Josephson array at offset charge 1/2 on the triangular lattice: moment bootstrap

On the infinite triangular lattice, each site has a phase θ and an integer charge n = −i∂/∂θ. A site has 6 neighbours. With ν = n − 1/2 and θ_ij = θ_i − θ_j,
H = ½ Σ ν_i² + (1/8) Σ_⟨ij⟩ ν_i ν_j − 0.05 Σ_⟨ij⟩ cos θ_ij.
Bound the ground-state energy per site, e.

Bounds and proved ranges are rounded outwards (lower ends down, upper ends up). Gaps come from the rounded bounds.

A first lower bound is an uncertainty relation. Let C + iS = 0.05 Σ_j exp i(θ − θ_j) around a site, so that C² + S² ≤ 0.09. For A = ν − i(2)S, A†A ≥ 0 reads ν² ≥ 2C − 4S². Using 2ν_i ν_j ≥ −ν_i² − ν_j², a site's energy is at least (1/8)ν² − ½C ≥ ½C² − ¼C − 0.045, so e ≥ −0.07625. Using instead ν² ≥ 1/4 and C ≤ 0.3 gives −0.11875.

Trial states give the upper bounds 0.0809 from a mean-field product with ⟨n⟩ = 0.20 to 0.80 and |⟨exp iθ⟩| = 0.48 to 0.56; 0.0752 from a product of clusters of 3 sites.

The bootstrap works with the moments of a large periodic lattice's ground state, which stays a ground state when averaged over the space group, complex conjugation, the global phase and (θ, ν) → (−θ, −ν). Let 1 be a neighbour of site 0, and average over the choices. Products are Weyl-ordered. Then
e = ½⟨ν²⟩ + (3/8)⟨ν₀ν₁⟩ − 0.15⟨cos(θ₀ − θ₁)⟩.
Minimizing this under constraints that the ground state obeys gives a lower bound. For any operators O, the matrix ⟨O†O′⟩ is positive (positivity), and ⟨[H, O]⟩ = 0 (stationarity). As no O can lower the energy, the matrix G(O, O′) = ½⟨O†[H, O′] + O′†[H, O]⟩ is positive too (stability). For example,
G(ν, ν) = 0.15⟨cos(θ₀ − θ₁)⟩
G(exp(iθ), exp(iθ)) = 1/2

The first rung is positivity for the operators 1, ν₀, and ν_j and exp ±iθ_0j for the 6 neighbours j of site 0. Later rungs add stationarity and stability, which grow with the moments in use, and these groups of operators (not counting any that the first rung has):
phases (19 operators): exp iθ within two steps
far (60 operators): ν and exp iθ_ij on bonds with an end within one step
two-step (54 operators): exp iθ_ik for two-step paths ijk that contain site 0
doubles (12 operators): exp 2iθ_ij on bonds at site 0
kicks (38 operators): exp iθ_i times 1, ν_i, ν_j or exp iθ_ij on the same bonds
currents (24 operators): ν_i exp ±iθ_ij there
integers: ⟨O†N(N − 1)O′⟩ is positive for phase factors O, as N = n₀ or n₀ + n_j is a whole number
Each dual certificate is checked in interval arithmetic. Its residual is controlled by a priori bounds from ⟨ν²⟩ ≤ 3.0, which holds because e is at most the energy of n = 0.

Each row keeps the earlier constraints. Where there was a choice, the first column shows the gap that each candidate would leave, and the best was taken. Gaps to 0.0752 are relative to the best trial state's gain over the state n = 0, which is 7/32 − 0.0752 ≈ 0.1436.
gap if added | added | moments | largest matrix | e ≥ | gap | seconds (other candidates excluded)
– | first rung | 11 | 20 | −0.0225 | 68% | 0.02
phases 68%, far 67%, two-step 63%, doubles 64%, kicks 58%, currents 58%, integers 39%, stationarity 68%, stability 68% | integers | 64 | 20 | 0.0188 | 39% | 0.03
phases 39%, far 37%, two-step 36%, doubles 33%, kicks 28%, currents 29%, stationarity 39%, stability 39% | kicks | 76 | 38 | 0.0345 | 28% | 0.05
phases 28%, far 26%, two-step 27%, doubles 28%, currents 28%, stationarity 28%, stability 28% | far | 198 | 80 | 0.0373 | 26% | 0.2
phases 26%, two-step 26%, doubles 26%, currents 23%, stationarity 26%, stability 26% | currents | 208 | 104 | 0.0425 | 23% | 0.2
phases 22%, two-step 22%, doubles 22%, stationarity 22%, stability 23% | two-step | 420 | 146 | 0.0439 | 22% | 0.7
phases 22%, doubles 22%, stationarity 22%, stability 22% | stationarity | 420 | 146 | 0.0443 | 22% | 0.7
phases 22%, doubles 21%, stability 21% | doubles | 456 | 158 | 0.0444 | 21% | 0.9
phases 21%, stability 21% | stability | 1000 | 158 | 0.0447 | 21% | 5
– | phases | 1064 | 158 | 0.0447 | 21% | 6
The last rung has 44 stationarity equations. Its gap is 56% without integers, 25% without currents, 24% without far, 22% without two-step, 22% without stationarity and still 21% without any one of doubles, stability, kicks or phases.

Some optimal moments of the first and last rungs follow. They are uncertified, and quantities at an optimum use their unrounded values. Extremizing a moment on the last rung, with the energy held below the best trial state's, proves a range for it. A dash marks a first-rung moment that isn't in e, or a range that wasn't calculated.
moment | first rung | last rung | proved range
⟨ν²⟩ | 0.05 | 0.26 | 0.24 to 0.38
⟨cos(θ₀ − θ₁)⟩ | 0.29 | 0.37 | 0.02 to 0.49
⟨ν₀ν₁⟩ | −0.01 | −0.08 | −0.15 to 0.01
⟨cos(2θ₀ − 2θ₁)⟩ | – | 0.001 | –
In all, 0.0447 ≤ e ≤ 0.0752.

With integers, kicks, far, currents and two-step added, at other Josephson couplings:
factor | e ≥ | trial state's e | ⟨ν²⟩
1/4 | 0.075 | 0.094 | 0.249 to 0.307
1/2 | 0.067 | 0.091 | 0.249 to 0.329
2 | −0.018 | 0.017 | 0.24 to 0.49
4 | −0.176 | −0.132 | 0.26 to 0.70